Two proposed lower bounds for 6 electrons (5 up, 1 down) in a 3D trap

In the 3D continuum and in oscillator units, 6 electrons (5 up, 1 down) have H = Σ (pᵢ² + rᵢ²)/2 + Σ 3/rᵢⱼ, with 15 pairs. E is the lowest energy.
Test these claims.
(a) Keep 0.3 of the trap with the kinetic energy, which scales the energy without repulsion, 14, and 0.7 with the repulsion, for a classical minimum: E ≥ 14·√0.3 + 0.7^(1/3)·67.5/18^(1/3).
(b) Add a neutralizing ball of radius 3.0. The field's energy is positive, so Σ 1/rᵢⱼ ≥ 0.9·6²/3.0 − Σ rᵢⱼ²/(2·3.0³), and E ≥ 3/2 + (25/2)·√(1 − 18/3.0³) + 97.2/3.0.

Final and intermediate bounds are rounded outwards (lower ones down, upper ones up), with their coefficients rounded in the safe direction. Gaps come from the printed bounds.

1. A determinant. Fill the unit oscillator's orbitals, labelled by Cartesian quanta: (0,0,0) (1,0,0) (0,1,0) (0,0,1) (1,1,0) for spin up; (0,0,0) for spin down. The pair distribution follows from the form factors ⟨a|e^(ik·r)|b⟩, quoted without e^(−x/2), where x = k²/2. Each mode contributes the Laguerre polynomial Lₙ(y) on the diagonal, and the squared modulus (m!/n!)y^(n−m)[Lₘ^(n−m)(y)]² between m < n quanta, with y half the square of that component of k. The squared form factors between different orbitals average to x/3 for (0,0,0)(1,0,0), (0,0,0)(0,1,0), (0,0,0)(0,0,1); x²/15 for (0,0,0)(1,1,0), (1,0,0)(0,1,0), (1,0,0)(0,0,1), (0,1,0)(0,0,1); x/3 − 2x²/15 + x³/35 for (1,0,0)(1,1,0), (0,1,0)(1,1,0); x³/105 for (0,0,1)(1,1,0).
Averaged over directions, the square of the diagonal form factors' sum is 36 − 20x + 11x²/3 − 26x³/105 + x⁴/105.
Exchange removes the sum of all squared moduli, 5 + 19x²/15 + 2x³/105 + x⁴/105 (spin up) and 1 (spin down).
Halving the rest, Σ⟨e^(ik·rᵢⱼ)⟩ = (15 − 10x + 1.2x² − 2x³/15)e^(−x). By Fourier transformation, xʲe^(−x) adds to ⟨rˢ⟩ the Gaussian's value times (−s/2)(1 − s/2)…(j − 1 − s/2).
In Σ⟨1/rᵢⱼ⟩ the powers of x count as 1, 1/2, 3/4, 15/8 times √(2/π), which gives (15 − 5 + 0.9 − 1/4)·√(2/π) ≤ 8.4975.
No particle can lose a quantum, so the centre of mass is in its ground state, and the relative motion has the oscillator energy 5 + 15/2 = 25/2, half of it kinetic.

2. The upper bound. Stretching only the relative coordinates by t gives ⟨H⟩ ≤ 3/2 + 25/(4t²) + 25t²/4 + 25.493/t. At t = 1.4, E ≤ 35.15.

3. A bound that holds. 1/r is convex in r², so 1/r ≥ 3/(2d) − r²/(2d³) for any d > 0, which leaves a solvable oscillator. The sum of rᵢⱼ² is the particle number times the sum of squared distances from the centre of mass, so only the relative modes soften, to a frequency Ω. Here Ω² = 1 − 18/d³ and the constant is 67.5/d. Filling shells, the relative modes give at least (25/2)Ω. At and near the optimized d:
d = 2.7: Ω = √(1 − 18/2.7³) ≥ 0.2924 and E ≥ 3/2 + (25/2)·0.2924 + 67.5/2.7 ≥ 30.15
d = 3: Ω = √(1 − 18/3³) ≥ 0.5773 and E ≥ 3/2 + (25/2)·0.5773 + 67.5/3 ≥ 31.21
d = 3.7: Ω = √(1 − 18/3.7³) ≥ 0.8028 and E ≥ 3/2 + (25/2)·0.8028 + 67.5/3.7 ≥ 29.77

4. The claims.
(a) comes to 30.53 (rounded down), and is sound. The trap is at least Σ rᵢⱼ²/12, and each of the 15 terms 0.7r²/12 + 3/r is bounded by its own minimum.
(b) comes to 41.11 (rounded down), and is false: the trial state lies at least 5.96 below it. The field's energy includes each electron's own, which has to be made finite by smearing and then subtracted. With balls, that takes off at least 0.9·6^(4/3)/3.0.

Result: 31.21 ≤ E ≤ 35.15. Relative to the trial energy's rise above the free level, 35.15 − 14 = 21.15, the gaps are 18.6% (tangent) and 21.8% (claim (a)).